Stretching zero-point energy of diphosphane

Consider the 5 bonds of diphosphane (SMILES PP), with the dihedral (lone pair)–P–P–(lone pair) near 80°, leaving out all other motion: 1 is P–P (2.257 Å, a = 1.42 Å⁻¹); 2 and 3 are P–H (1.429 Å, a = 1.63 Å⁻¹); 4 and 5 are P–H (1.430 Å, a = 1.64 Å⁻¹). With Δrᵢ a bond's extension and aᵢ its Morse parameter, let xᵢ = aᵢΔrᵢ ∈ ℝ, pᵢ = −i∂/∂xᵢ and yᵢ = 1 − exp(−xᵢ). Wilson's kinetic matrix and B3LYP/def2-SVP force constants, rounded and without couplings under 0.4%, give symmetric matrices g and f. In cm⁻¹, H = p·gp + y·fy, with

p·gp = 2.19p₁² + 45.9(p₂² + p₃²) + 46.5(p₄² + p₅²) − 0.19(p₁p₂ + p₁p₃) − 0.41(p₁p₄ + p₁p₅),
y·fy = 22300y₁² + 31100(y₂² + y₃²) + 30400(y₄² + y₅²) − 350(y₁y₄ + y₁y₅) − 290y₂y₃ + 410y₄y₅.

Bound its lowest eigenvalue E. All claims are about this model, not about experiment.

Bounds, including any figure marked "at least", are rounded outwards (lower ones down, upper ones up); within lower bounds, ε and d·η/2 are rounded up, and the bonds' energies down. The percentages below come from the printed numbers.

Uncoupled, each bond would be a Morse oscillator with energy √(gᵢᵢfᵢᵢ) − gᵢᵢ/4, in all 220.44345 + 2·1183.30113 + 2·1177.32412 = 4941.69395. Since |2gᵢⱼpᵢpⱼ| ≤ ε(gᵢᵢpᵢ² + gⱼⱼpⱼ²) for ε = |gᵢⱼ|/√(gᵢᵢgⱼⱼ), and likewise for f, paying for the cross terms leaves the shares (0.938, 0.99, 0.99, 0.979, 0.979) of the gᵢᵢ and (0.986, 0.995, 0.995, 0.986, 0.986) of the fᵢᵢ. So E ≥ 212.01 + 2·1174.45 + 2·1156.75 = 4874.41, and with one quantum in bond 1 the next level is at least 5295.35.

Completing a square with any vector field F(x) gives p·gp ≥ div F − F·g⁻¹F. Take F = N(y − η) for a matrix N with diagonal d, so that div F = Σdᵢ(1 − yᵢ), and put η = f⁻¹d/2. What remains is a quadratic form, and

E ≥ tr N − d·η/2 whenever f − Nᵀg⁻¹N ⪰ 0.

For N = diag(204, 1189.4, 1189.4, 1184.9, 1184.9) that matrix has the pivots 3280, 260, 157, 4.00, 2.69, and E ≥ 4952.6 − 46.32. The choice N = √(gf) makes the matrix vanish. Its trace is half the sum of the harmonic frequencies 441.7, 2369.9, 2384.0, 2386.1, 2395.1, which before their rounding is at least 4988.37010. It has d = (220.95, 1194.77, 1194.77, 1188.94, 1188.94) and η = (0.00526, 0.0193, 0.0193, 0.0195, 0.0195), whose unrounded values give d·η/2 ≤ 46.76800.

From above, take the product of exp(−bᵢ(1 − mᵢ)xᵢ + bᵢyᵢ), with b = (100.9, 26.03, 26.03, 25.57, 25.57) and means ⟨y⟩ = m = (0.00526, 0.0193, 0.0193, 0.0195, 0.0195). Its energy is 2447.4416 (kinetic) + 2447.3501 (variances) + 46.8811 (m·fm). Ritz's method multiplies it by polynomials in y. Each distance below is to the best opposite bound, 4941.602342 or 4941.602344, relative to the anharmonic correction 46.76800.

method | bound | distance | time
N diagonal | ≥ 4906.28 | 76% | 30 ms
N on bonds that meet (17 entries) | ≥ 4928.3 | 28% | 30 ms
N full (25 entries) | ≥ 4941.60210 | 0.00052% | 9 ms
degree 0 (1 function) | ≤ 4941.673 | 0.15% | 30 ms
degree 2 (21 functions) | ≤ 4941.6034 | 0.0023% | 30 ms
degree 4 (126 functions) | ≤ 4941.602345 | 6.4×10⁻⁶% | 40 ms
degree 6 (462 functions) | ≤ 4941.602344 | 4.3×10⁻⁶% | 40 ms

Temple's inequality, with the variance 0.0001202 at degree 6 and the next level's bound 5295.35, gives E ≥ 4941.602342. That beats the full N. So 4941.602342 ≤ E ≤ 4941.602344 for diphosphane, and the uncoupled value is too high by at least 0.091.

Forcing some entries of N to zero, and maximizing its trace again, shows what the 5 kinds of pair with the largest |NᵢⱼNⱼᵢ| are worth; the loss is the fall in the lower bound. Couplings are relative to the geometric mean of the diagonal, and the correlation of the y's is the Ritz state's.

pairs | bonds | in g | in f | correlation | loss
(1,4) (1,5) | P–P, P–H | −0.020 | −0.007 | −0.005 | 19
(4,5) | P–H, P–H | 0 | 0.007 | −0.003 | 7.8
(2,3) | P–H, P–H | 0 | −0.005 | 0.002 | 5.5
(1,2) (1,3) | P–P, P–H | −0.009 | 0 | −0.003 | 6.8
(2,5) (3,4) | P–H, P–H | 0 | 0 | −7×10⁻⁶ | <0.3

For other masses, recalculate the full N, and the Ritz value at degree 6 with b and m adapted to the new g. A deuteron on bond 2 makes g₂₂ = 23.7 and 4610.9281 ≤ E ≤ 4610.9285. A deuteron on bond 4 makes g₄₄ = 24.02 and 4612.7399 ≤ E ≤ 4612.7403. In this model deuterium therefore prefers bond 2 (P–H), by at least 1.8 cm⁻¹.

Gaps and ratios use the printed bounds unless stated. Intermediate decimals and uncertified values are each rounded from full precision. The final lower bound is from Temple's inequality.